Barta's bound for the Heisenberg model on a 15-site fragment of the honeycomb lattice

For 15 spins 1/2, H = Σ Sᵢ·Sⱼ over 15 bonds: 1–2, 2–3, 3–4, 4–5, 5–6, 5–8, 6–9, 7–8, 8–10, 9–11, 10–11, 10–12, 12–13, 13–15, 14–15. Bound the lowest energy E with total Sᶻ = 1/2, and the step from E to the lowest energy with Sᶻ = 3/2.

Bounds are rounded outwards (lower ones down, upper ones up) unless marked “about”. Errors and the step's range come from the printed bounds.

Rotating the sublattice {2,4,6,8,11,12,15} by π about z (Marshall) makes every exchange element −1/2, so E ≥ min Hψ/ψ for any ψ > 0 on the 6435 configurations with 7 spins down. By Lieb–Mattis the ground state has spin (8 − 7)/2 = 1/2, so E is its energy. If a counts antiparallel bonds, ψ = 1 has Hψ/ψ = 3.75 − a. As a is at most 15 and averages 15×2×7×8/(15×14) = 8, −11.25 ≤ E ≤ −4.250.

Take ψ = tᵃ with t = 1.39. Exchanging an antiparallel bond's spins adds −½t^(the change in a) to the diagonal energy. The worst configuration at each a:
a | configurations | down spins of the worst | Hψ/ψ
15 | 1 | {2,4,6,8,11,12,15} | −3.75 − ½(2t⁻¹ + 7t⁻² + 4t⁻³ + 2t⁻⁴) ≥ −7.294
14 | 9 | {2,4,6,8,11,13,14} | −3.25 − ½(1 + 3t⁻¹ + 7t⁻² + 2t⁻³ + t⁻⁴) ≥ −7.147
13 | 34 | {2,4,6,7,11,12,15} | −2.75 − ½(t² + 6t⁻¹ + 6t⁻²) ≥ −7.428
12 | 147 | {2,4,6,7,11,12,14} | −2.25 − ½(t² + t + 1 + 5t⁻¹ + 4t⁻²) ≥ −7.245
11 | 411 | {2,4,6,8,10,12,14} | −1.75 − ½(t³ + t² + t + 2 + t⁻¹ + 3t⁻² + 2t⁻³) ≥ −7.263
10 | 769 | {2,5,6,8,10,13,14} | −1.25 − ½(t³ + 2t² + t + 1 + 3t⁻¹ + 2t⁻²) ≥ −7.317
9 | 1190 | {2,4,5,8,10,11,15} | −0.75 − ½(2t³ + 2t² + 2 + 2t⁻¹ + t⁻²) ≥ −7.346
8 | 1321 | {2,5,6,8,10,12,14} | −0.25 − ½(2t³ + 3t² + t + 1 + t⁻¹) ≥ −7.389
7 | 1155 | {2,3,6,7,9,12,13} | 0.25 − ½(2t³ + 4t² + t) ≥ −6.995
6 | 791 | {1,4,5,6,9,12,13} | 0.75 − ½(t⁴ + t³ + 3t² + t) ≥ −6.053
5 | 424 | {3,4,5,6,9,12,13} | 1.25 − ½(t⁴ + t³ + 3t²) ≥ −4.858
4 | 151 | {1,2,5…9} | 1.75 − ½(t⁴ + t³ + 2t²) ≥ −3.392
3 | 25 | {2…6,9,11} | 2.25 − ½(t⁴ + t³ + t) ≥ −1.655
2 | 7 | {1…5,7,8} | 2.75 − ½(t⁴ + t³) ≥ −0.460
So E ≥ −7.428. Raising t worsens the row a = 8, and lowering it a = 13. Numerically, those values of a hold 1.8% and 17% of the true state's weight.

For comparison, H is the sum of the stars of 2 and 3 bonds around {2,4,6,8,11,12,15}, with the minima −(2 + 2)/4 and −(3 + 2)/4, so E ≥ −6×1 − 1.25 = −7.25.

The eigenvector certifies −6.57558 ≤ E ≤ −6.57557. Barta's and Rayleigh's bounds, each optimized, with parameters counted after symmetry and errors relative to that upper end:
  tᵃ (1 parameter): −7.420 (13%) and −6.143 (6.6%)
  a factor per bond and site (16 parameters, 0.2 s): −7.033 (7.0%) and −6.366 (3.2%)
  + pairs at distance 2 (26 parameters, 0.2 s): −6.950 (5.7%) and −6.465 (1.7%)
  + all pairs (56 parameters, 1 s): −6.749 (2.6%) and −6.559 (0.25%)
Rayleigh's best t is about 1.682, and at its unrounded value Barta's bound is about −11.0.

With 6 spins down, such functions give [−6.236, −6.026]. So by them alone the step lies between −6.236 + 6.559 = 0.323 and −6.026 + 6.749 = 0.723. That sector's eigenvector certifies [−6.04422, −6.04421], and the two eigenvectors narrow the difference to [0.53135, 0.53137].